A nuclear rotor with two frozen quasiparticles at spin 17: bounds from sums of squares

A rigid core with rotational constants a_k = 1, 6, 3 carries a fixed angular momentum j = (11/2, 0, 11/2). Its energy is Σ a_k (S_k − j_k)², less the constant 121. On the 35 states of S = 17, with [S_x, S_y] = iS_z,
H = S_x² + 6 S_y² + 3 S_z² − 11 S_x − 33 S_z.
Bound the lowest eigenvalue E.

Bounds are rounded outwards (lower ones down, upper ones up). Gaps and percentages come from the printed numbers, unless stated otherwise.

A coherent state along the unit vector n has ⟨S_x²⟩ = 280.5 n_x² + 8.5, so ⟨H⟩ = 280.5 n_x² + 1683 n_y² + 841.5 n_z² − 187 n_x − 561 n_z + 85. At n = (√0.8236, 0, 0.42), E ≤ 59.14. At the unrounded minimum the curvatures of ⟨H⟩/S are 66.363 and 177.14, so harmonic fluctuations would lower its 59.130 by (√177.14 − √66.363)²/4, to 52.466 (uncertified). With m the projection on the unrounded best n, the states m = 16 and 15 lie 122 and 238 above m = 17, and |⟨17|H|15⟩| ≈ 39.8. Mixing m ≥ 15 gives E ≤ 52.647, m ≥ 13 gives E ≤ 52.085, m ≥ 9 gives E ≤ 52.017 and m ≥ 1 gives E ≤ 52.016.

Berezin–Lieb. H is an integral over coherent-state projectors, which resolve the identity, of a function found by S_x → 18 n_x and S_x² → 18·18.5 n_x² − 9. So E is at least that function's minimum on the sphere. The function is 333 n_x² + 1998 n_y² + 999 n_z² − 198 n_x − 594 n_z − 90. Adding −226.44 (n² − 1) and completing squares, E ≥ −90 + 226.44 − 99²/106.56 − 297²/772.56 ≥ −69.72.

Real squares. Adding −0.66 times the Casimir S_x² + S_y² + S_z² = 306 gives H − 201.96 = 0.34 S_x² + 5.34 S_y² + 2.34 S_z² − 11 S_x − 33 S_z. Completing each square, E ≥ 201.96 − 5.5²/0.34 − 16.5²/2.34 ≥ −3.36. Equality would need the sharp values S_x ≈ 16.2, S_y = 0 and S_z ≈ 7.05, against ΔS_y ΔS_z ≥ |⟨S_x⟩|/2 ≈ 8.1.

Complex squares are positive too, and bring in the commutators:
A = 0.2488 S_x + 0.179 iS_y − 3.8035, A†A = 0.06190144 S_x² + 0.032041 S_y² − 1.8926216 S_x − 0.0445352 S_z + 14.46661225,
B = 2.2488 S_z − 3.393 iS_y − 16.4105, B†B = 11.512449 S_y² + 5.05710144 S_z² − 7.6301784 S_x − 73.8078648 S_z + 269.30451025.
With −0.7512 times the Casimir,
H − 229.8672 = 0.2488 S_x² + 5.2488 S_y² + 2.2488 S_z² − 11 S_x − 33 S_z = A†A/0.2488 + B†B/2.2488 + r S_y² − 3.8035²/0.2488 − 16.4105²/2.2488,
where r = 5.2488 − 0.179²/0.2488 − 3.393²/2.2488 ≈ 0.00064 > 0. So E ≥ 229.8672 − 3.8035²/0.2488 − 16.4105²/2.2488 ≥ 51.966.

Diagonalization gives E ≤ 52.01542, which is about 7.11 below the best coherent state's 59.130. Gaps are shares of that 7.11. The ground state's unrounded moments give ⟨A†A/0.2488⟩ ≈ 0.043, ⟨B†B/2.2488⟩ ≈ 0.0019 and ⟨r S_y²⟩ ≈ 0.0033. The harmonic estimate is too high by 6.3%. The best sums of squares of polynomials of degree d in the spin give these bounds, beside the (uncertified) moments of their dual solutions. Each row has its own certificate, which isn't printed, so d = 1 can beat the rounded squares above.
d | operators | E ≥ | gap | ⟨S_x²⟩ | ⟨S_y²⟩ | ⟨S_z²⟩ | ⟨S_x⟩ | ⟨S_z⟩ | time
1 | 4 | 51.97015 | 0.64% | 236.16 | 5.06 | 64.78 | 15.28 | 7.30 | 20 ms
2 | 9 | 52.01538 | 0.00056% | 236.22 | 5.08 | 64.70 | 15.28 | 7.30 | 60 ms
exact | – | 52.01541 | – | 236.22 | 5.08 | 64.70 | 15.28 | 7.30 | –

For other spins, with the linear terms multiplied by S/17, the energy, that scale and each method's gap are below. The row S = 17 uses the figures above, and the others unrounded ones.
S | E ≤ | scale | Berezin–Lieb | real squares | d = 1 | d = 2
4 | 14.40 | 2.05 | 1511% | 612% | 90% | 0.69%
17/2 | 29.39 | 3.75 | 1667% | 732% | 0.91% | ≤0.01%
17 | 52.02 | 7.11 | 1712% | 779% | 0.64% | 0.00056%
34 | 75.61 | 13.9 | 1728% | 800% | 0.36% | ≤0.01%
68 | 36.31 | 27.5 | 1736% | 811% | 0.19% | ≤0.01%